Conserved strings in five Pauli strings on four qubits

Each site has a spin ½ with Pauli matrices X, Y, Z, and a string is a product of these. Find the lowest eigenvalue E₀, and the next, of
  (a) H = −Z₃ − 2Y₁X₂ − 2X₁Z₄ + 2Y₁Z₄ − X₂Z₄
  (b) H = 2Z₃ + 2Y₁X₂ − 2X₁Z₄ + 2Y₁Z₄ − X₂Z₄
  (c) H = −2Z₃ − Y₁X₂ + X₁Z₄ + 2Y₁Z₄ + 2X₂Z₄
  (d) H = −Z₃ + 2Y₁X₂ − 2X₁Z₄ + Y₁Z₄ + 2X₂Z₄

Lower bounds are rounded down. Percentages come from the rounded numbers as printed.

(a) A sum Σ aP of mutually anticommuting strings squares to Σ a², so it is at least −√(Σ a²). Splitting the terms into such groups,
  −2X₁Z₄ + 2Y₁Z₄ ≥ −√(4 + 4) = −2√2
  −2Y₁X₂ − Z₃ − X₂Z₄ ≥ −4 (term by term)
and E₀ ≥ −4 − 2√2 ≥ −6.8285.

The independent strings q₁ = Z₃ and q₂ = X₂Z₄ commute with each other and with every term, so each can be set to ±1. Since Y₁Z₄ = q₂·Y₁X₂, Z₃ = q₁, X₂Z₄ = q₂,
  H = −q₁ − q₂ + (−2 + 2q₂)Y₁X₂ − 2X₁Z₄.
Here Y₁X₂ and X₁Z₄ anticommute. In a sector their sum is traceless, and gives a square root with either sign.

Each row is a sector. Its lowest level is the constant, if any, minus the length of each vector of coefficients.
q₁ q₂ | constant | coefficients of Y₁X₂, X₁Z₄ | lowest level
+ + | −2 | (0, −2) | −4
+ − | 0 | (−4, −2) | −2√5 ≈ −4.472
− + | 0 | (0, −2) | −2
− − | 2 | (−4, −2) | 2 − 2√5 ≈ −2.472

Each choice of the q's and of the roots' signs holds two states. So E₀ = −2√5 ≈ −4.4721, with two states. The next level is −4, and the gap is −4 + 2√5 ≈ 0.4721. The first bound was 53% too low.

(b) Grouping the terms,
  −2X₁Z₄ + 2Y₁Z₄ ≥ −√(4 + 4) = −2√2
  2Y₁X₂ + 2Z₃ − X₂Z₄ ≥ −5 (term by term)
and E₀ ≥ −5 − 2√2 ≥ −7.8285.

As before,
  H = 2q₁ − q₂ + (2 + 2q₂)Y₁X₂ − 2X₁Z₄.

q₁ q₂ | constant | coefficients of Y₁X₂, X₁Z₄ | lowest level
+ + | 1 | (4, −2) | 1 − 2√5 ≈ −3.472
+ − | 3 | (0, −2) | 1
− + | −3 | (4, −2) | −3 − 2√5 ≈ −7.472
− − | −1 | (0, −2) | −3

Each choice of the q's and of the roots' signs holds two states. So E₀ = −3 − 2√5 ≈ −7.4721, with two states. The next level is 1 − 2√5, and the gap is 4. The first bound was 4.8% too low.

(c) Grouping the terms,
  X₁Z₄ + 2Y₁Z₄ ≥ −√(1 + 4) = −√5
  −Y₁X₂ − 2Z₃ + 2X₂Z₄ ≥ −5 (term by term)
and E₀ ≥ −5 − √5 ≥ −7.2361.

As before,
  H = −2q₁ + 2q₂ + (−1 + 2q₂)Y₁X₂ + X₁Z₄.

q₁ q₂ | constant | coefficients of Y₁X₂, X₁Z₄ | lowest level
+ + | 0 | (1, 1) | −√2 ≈ −1.414
+ − | −4 | (−3, 1) | −4 − √10 ≈ −7.162
− + | 4 | (1, 1) | 4 − √2 ≈ 2.586
− − | 0 | (−3, 1) | −√10 ≈ −3.162

Each choice of the q's and of the roots' signs holds two states. So E₀ = −4 − √10 ≈ −7.1623, with two states. The next level is −√10, and the gap is 4. The first bound was 1.0% too low.

(d) Grouping the terms,
  2Y₁X₂ − 2X₁Z₄ ≥ −√(4 + 4) = −2√2
  −Z₃ + Y₁Z₄ + 2X₂Z₄ ≥ −4 (term by term)
and E₀ ≥ −4 − 2√2 ≥ −6.8285.

As before,
  H = −q₁ + 2q₂ + (2 + q₂)Y₁X₂ − 2X₁Z₄.

q₁ q₂ | constant | coefficients of Y₁X₂, X₁Z₄ | lowest level
+ + | 1 | (3, −2) | 1 − √13 ≈ −2.606
+ − | −3 | (1, −2) | −3 − √5 ≈ −5.236
− + | 3 | (3, −2) | 3 − √13 ≈ −0.606
− − | −1 | (1, −2) | −1 − √5 ≈ −3.236

Each choice of the q's and of the roots' signs holds two states. So E₀ = −3 − √5 ≈ −5.2361, with two states. The next level is −1 − √5, and the gap is 2. The first bound was 30% too low.